Ground-state bootstrap of a double well coupled to two harmonic modes

On the whole of ℝ³, with ħ = 1, H = ½(p_x² + p_y² + p_z²) + V and
  V = 0.5(x² − 1)² + 0.5(y − x²/4)² + 3(z − x²)².
Bound the ground energy E₀ on both sides.

Bounds, including derived ones, are rounded outwards (lower ones down, upper ones up). Widths and growth factors come from the printed numbers, and keep two significant digits.

Expanded, V = 3.53125x⁴ − 0.25x²y − 6x²z − x² + 0.5y² + 3z² + 0.5. The ground state is invariant under x → −x. The partial derivatives of V are
  V_x = 14.125x³ − 0.5xy − 12xz − 2x
  V_y = −0.25x² + y
  V_z = −6x² + 6z
Stationarity, ⟨[H, O]⟩ = 0, gives
  O = xp_x: ⟨p_x²⟩ = 14.125⟨x⁴⟩ − 0.5⟨x²y⟩ − 12⟨x²z⟩ − 2⟨x²⟩
  O = yp_y: ⟨p_y²⟩ = −0.25⟨x²y⟩ + ⟨y²⟩
  O = zp_z: ⟨p_z²⟩ = −6⟨x²z⟩ + 6⟨z²⟩
  O = p_y: −0.25⟨x²⟩ + ⟨y⟩ = 0
  O = p_z: −6⟨x²⟩ + 6⟨z⟩ = 0
So E₀ = ⟨ε⟩, with ε = 10.59375x⁴ − 0.625x²y − 15x²z − 2x² + y² + 6z² + 0.5.

Every state has ⟨O†O⟩ ≥ 0, and the ground state also has ⟨O†[H, O]⟩ ≥ 0, as O cannot lower its energy. For O = ∂_x + W, with a polynomial W, these are ⟨P⟩ ≥ 0 and ⟨N⟩ ≥ 0, where
  P = xV_x + W² − W_x, N = ½V_xx − 2WV_x + 0.5|∇W|², and likewise in the other variables.

From below:
  O = ∂_x + 0.4x: P₁ = 14.125x⁴ − 0.5x²y − 12x²z − 1.84x² − 0.4
  O = ∂_y + 0.9y − 0.2x²: P₂ = 0.04x⁴ − 0.61x²y + 1.81y² − 0.9
  O = ∂_z + 2.3z − 2.3x²: P₃ = 5.29x⁴ − 16.58x²z + 11.29z² − 2.3
  ε − 0.5P₁ − 0.5P₂ − 0.5P₃ = 0.86625x⁴ − 0.07x²y − 0.71x²z − 1.08x² + 0.095y² + 0.355z² + 2.3
This equals 1.7 + vᵀGv, where the positive pivots of G's Gaussian elimination show that it is a sum of squares:
  v = (z, y, x², 1), G = [0.355, 0, −0.355, 0; 0, 0.095, −0.035, 0; −0.355, −0.035, 0.86625, −0.54; 0, 0, −0.54, 0.6], pivots ≈ 0.36, 0.095, 0.50, 0.015
Hence E₀ ≥ 1.7.

From above:
  O = ∂_x + 7.9x: N₄ = −223.175x⁴ + 7.9x²y + 189.6x²z + 52.7875x² − 0.25y − 6z + 30.205
  O = ∂_y + y: N₅ = 0.5x²y − 2y² + 1
  O = ∂_z + 2.4z + 0.1x²: N₆ = 1.2x⁴ + 27.6x²z + 0.02x² − 28.8z² + 5.88
  −ε − 0.0501N₄ − 0.51N₅ − 0.212N₆ + 0.021V_y − 0.005V_z = 0.3329175x⁴ − 0.02579x²y − 0.35016x²z − 0.62414375x² + 0.02y² + 0.1056z² + 0.033525y + 0.2706z − 3.7698305
This equals −4.2 + vᵀGv:
  v = (z, y, x², 1), G = [0.1056, 0, −0.17508, 0.1353; 0, 0.02, −0.012895, 0.0167625; −0.17508, −0.012895, 0.3329175, −0.312071875; 0.1353, 0.0167625, −0.312071875, 0.4301695], pivots ≈ 0.11, 0.020, 0.034, 0.070
Hence E₀ ≤ 4.2.

Give weight 1 to x and weight 2 to y, z and each momentum. Both conditions, for all O up to a total weight, and stationarity, for products of two such O, form a semidefinite program in the moments. Its least and greatest ⟨H⟩ bound E₀, and its duals are checked exactly. The width between the bounds is relative to the zero-point energy, E₀ − min V ≈ 2.74.

constraints | free moments | lower | upper | width | seconds
⟨V⟩ with position moments only | 9 | 0 | none | — | 0.01
weight 2, without ⟨O†[H, O]⟩ ≥ 0 | 6 | 1.84 | none | — | 0.01
weight 2 (8 operators) | 6 | 1.84 | 4.09 | 0.82 | 0.02
weight 3 (14 operators) | 15 | 2.728 | 2.92 | 0.070 | 0.04
weight 4 (35 operators) | 31 | 2.73943 | 2.74063 | 4.4×10⁻⁴ | 0.2
weight 5 (56 operators) | 69 | 2.7398273 | 2.7398370 | 3.5×10⁻⁶ | 0.9
weight 6 (112 operators) | 107 | 2.73983322 | 2.73983324 | 7.3×10⁻⁹ | 10

Trial states give E₀ ≤ 2.88 (Hartree product) and E₀ ≤ 2.73983351 (24 oscillator states a variable). The bootstrap's upper bound passes the first at weight 4.

With constraints left out at weight 4, each bound's distance from the opposite end of the best interval, [2.73983322, 2.73983324], grows by the factor in brackets:

restriction | lower | upper
no product of two momenta | 2.7373 (×6.3) | 2.7444 (×5.7)
⟨O†O⟩ only without momenta | 2.33 (×1000) | 2.754 (×18)
⟨O†O⟩ only to weight 3 | 2.7356 (×10) | 2.7457 (×7.4)
no O of weight 4 acts on y | 2.73931 (×1.3) | 2.7432 (×4.2)
no O of weight 4 acts on z | 2.7369 (×7.3) | 2.772 (×40)

The same constraints bound other means. The further columns are uncertified.

mean of | certified at weight 4 | a loose optimum at weight 2, without ⟨O†[H, O]⟩ ≥ 0 | Hartree product state
y | [0.08315, 0.08338] | 0.28 | 0.065
z | [0.33260, 0.33349] | 1.10 | 0.26
x² | [0.33260, 0.33349] | 1.10 | 0.26
y² | [0.50855, 0.50859] | 0.58 | 0.50
z² | [0.36712, 0.36765] | 1.42 | 0.27
x²y² | [0.17150, 0.17197] | not fixed | 0.13
yz | [0.03632, 0.03646] | 0.30 | 0.017
x²z² | [0.19825, 0.19910] | not fixed | 0.071
x⁴ | [0.27814, 0.27881] | 1.22 | 0.17

The covariance of x² and y² is in [0.00189, 0.00283], so they are correlated. The variance of z is at least 0.255, so the dipole sum rule makes its polarizability at least 4 × 0.255² ≥ 0.260. The harmonic approximation min V + ½Σω, with min V ≈ 0 and ω ≈ 0.80, 1.05, 5.79, gives 3.82, which is provably too high.